Ten neutrons in the 0i13/2 shell with J = 0 and J = 2 pairing: bounds on the ground state

Ten neutrons occupy one j = 13/2 orbit, a finite basis of 14 states, as in the simplest model of ¹⁹²Pb on a ¹⁸²Pb core. In MeV,
H = −n₀ − n₂,
where n_J counts the pairs of angular momentum J = 0, 2, …, 12. Bound E, the lowest of the 55 levels with any total spin I.

Bounds are rounded outwards (lower ones down, upper ones up), and the certificate's collected terms down. Gaps and percentages come from the printed numbers.

⟨H⟩ depends only on the mean n_J ≥ 0, so minimizing it under any conditions that every state obeys bounds E from below. There are 10·9/2 = 45 pairs, so E ≥ 45·(−1) = −45. That minimum has n₀ = 45.

The square of the rank-k multipole operator (k = 1, …, 13) can't be negative. Recoupled into pairs, it is G_k = 10 + 2 Σ R_k(J) n_J ≥ 0, with R_k(J) = −14{13/2 13/2 J; 13/2 13/2 k} (a 6j symbol). The four holes form pairs too. In a channel of w = 2J + 1 states, reordering the operators counts h_J = n_J + w(1 − 2·10/14) ≥ 0 of them, so n₀ ≥ 3/7, n₂ ≥ 15/7, n₄ ≥ 27/7, n₆ ≥ 39/7, n₈ ≥ 51/7, n₁₀ ≥ 9 and n₁₂ ≥ 75/7. With v particles unpaired (the seniority), the quasi-spin Casimir gives n₀ = (10 − v)(6 − v)/28. The levels divide into 1 with v = 0, 6 with v = 2 and 48 with v = 4, so n₀ ≤ 15/7.

Of these 21 inequalities the minimum violates 14. Each step imposes the violated one that raises the bound most. Only the closest runners-up are named, and bounds come from the unrounded minima.
1. G₁₃ ≈ 10 − 2 n₀ − 1.3 n₂ − 0.4673 n₄ − 0.0885 n₆ − 0.008 n₈ − 0.0003 n₁₀ − 3×10⁻⁶ n₁₂ is −80 there. Imposing G₁₃ ≥ 0 gives E ≥ −7.70, at n₂ ≈ 7.69 and n₁₂ ≈ 37.31. In its place, G₁ (which was −80) would give −20.80, G₃ (which was −80) would give −22.15 and n₁₂ ≥ 75/7 would give −34.29.
2. Imposing n₄ ≥ 27/7 gives E ≥ −6.31, at n₂ ≈ 6.31, n₄ = 27/7 and n₁₂ ≈ 34.84. In its place, n₆ ≥ 39/7 would give −7.32, n₀ ≥ 3/7 would give −7.47 and G₃ (which was −27) would give −7.60.
3. Imposing n₆ ≥ 39/7 gives E ≥ −5.93, at n₂ ≈ 5.93, n₄ = 27/7, n₆ = 39/7 and n₁₂ ≈ 29.65. In its place, n₀ ≥ 3/7 would give −6.08.
4. Imposing n₀ ≥ 3/7 gives E ≥ −5.70, at n₀ = 3/7, n₂ ≈ 5.27, n₄ = 27/7, n₆ = 39/7 and n₁₂ ≈ 29.88. In its place, n₈ ≥ 51/7 would give −5.89.
5. Imposing n₈ ≥ 51/7 gives E ≥ −5.66, at n₀ = 3/7, n₂ ≈ 5.22, n₄ = 27/7, n₆ = 39/7, n₈ = 51/7 and n₁₂ ≈ 22.64. In its place, G₃ (which was −15) would give −5.66.
6. G₃ = 10 − (48620 n₀ + 31603 n₂ + 2105 n₄ − 19994 n₆ − 16654 n₈ + 10725 n₁₀ + 17303 n₁₂)/24310 is −4.52 there. Imposing G₃ ≥ 0 gives E ≥ −5.65, at n₀ = 3/7, n₂ ≈ 5.22, n₄ = 27/7, n₆ = 39/7, n₈ = 51/7, n₁₀ ≈ 16.69 and n₁₂ ≈ 5.95. In its place, n₁₀ ≥ 9 would give −5.65.
7. G₁ = 10 − (390 n₀ + 366 n₂ + 310 n₄ + 222 n₆ + 102 n₈ − 50 n₁₀ − 234 n₁₂)/195 is −5.5 there. Imposing G₁ ≥ 0 gives E ≥ −5.64, at n₀ = 3/7, n₂ ≈ 5.21, n₄ = 27/7, n₆ = 39/7, n₈ ≈ 9.02, n₁₀ ≈ 7.70 and n₁₂ ≈ 13.21. In its place, n₁₂ ≥ 75/7 would give −5.65.
8. Imposing n₁₀ ≥ 9 gives E ≥ −5.43, at n₀ = 3/7, n₂ ≈ 5.00, n₄ = 27/7, n₆ = 39/7, n₈ ≈ 8.68, n₁₀ = 9 and n₁₂ ≈ 12.46. In its place, G₅ (which was −1.4) would give −5.48.
Now all 21 hold, and G₁₃ and n₈ ≥ 51/7 are no longer tight. For a certificate, subtract the conditions with rounded multipliers, collect terms, and give all 45 pairs the lowest coefficient:
H ≥ H − 0.5308 h₄ − 0.1173 h₆ − 0.2594 h₀ − 0.3244 G₃ − 0.263 G₁ − 0.1604 h₁₀
≥ −1.6184 − 0.0846 n₀ − 0.0847 n₂ − 0.0847 n₄ − 0.0847 n₆ − 0.0847 n₈ − 0.0848 n₁₀ − 0.0848 n₁₂
≥ −1.6184 − 45·0.0848 ≥ −5.44. The unrounded certificate, which isn't printed, proves the stronger −5.43.
Leaving out one group at a time, the linear program falls to −8.58 without the odd-rank G_k and to −6.18 without the hole pairs, and can spare seniority or the even-rank G_k.

Trial states in this sector bound E from above. The one of seniority 0, with n_J ≈ 2.14, 2.38, 4.29, 6.19, 8.10, 10.00, 11.90, gives E ≤ −4.52. The best vector in 55 determinants (10 ms), with n_J ≈ 2.04, 2.58, 3.92, 6.00, 8.45, 10.60, 11.41, gives E ≤ −4.62. The best vector's excess of 0.82 MeV over −5.44 comes from the certificate's terms (multiplier times value in the unrounded state), led by 0.2594·1.61 for h₀ (51%), 0.1604·1.60 for h₁₀ (31%), 0.1173·0.429 for h₆ (6%), 0.3244·0.152 for G₃ (6%) and 0.5308·0.0653 for h₄ (4%). The other 2% is rounding and smaller terms.

For O of the form a†a†a† (T1) or a†a†a (T2), the three-body terms of O†O + OO† ≥ 0 cancel, which leaves 34 matrix conditions on the n_J, of size ≤ 7. Step 8 violates 14, above all T2 at rank 7/2. That one implies −81 n₀ − 87 n₂ + 152 n₄ + 50 n₆ − 51 n₈ + 62 n₁₀ − 58 n₁₂ ≥ 0, where step 8 has −212, and this cut alone gives −5.17. With all 34, a minimum (uncertified) has n_J ≈ 0.80, 3.97, 3.86, 6.48, 8.03, 10.07, 11.81.
conditions | E ≥ | gap | time
sum rules | −45.00 | 2447% | <1 ms
linear program | −5.43 | 49% | 2 ms
+ T1 | −5.43 | 49% | 30 ms
+ T2 | −4.77 | 9.1% | 70 ms
Gaps to the upper bound are shares of the 1.65 MeV of binding below −2.97, the mean energy of all states. So −4.77 ≤ E ≤ −4.62 MeV, with the lower bound from the T2 row, whose own certificate isn't printed.

Adding ⟨H⟩ ≤ −4.62 and extremizing each n_J encloses its mean in the true lowest state.
J | linear program | + T1, T2
0 | 0.42 to 2.15 | 0.42 to 2.13
2 | 2.47 to 5.01 | 2.49 to 4.34
4 | 3.85 to 5.39 | 3.85 to 4.60
6 | 5.57 to 7.67 | 5.57 to 7.63
8 | 7.28 to 10.13 | 7.28 to 9.15
10 | 9.00 to 12.59 | 9.00 to 11.51
12 | 10.71 to 13.71 | 10.73 to 12.82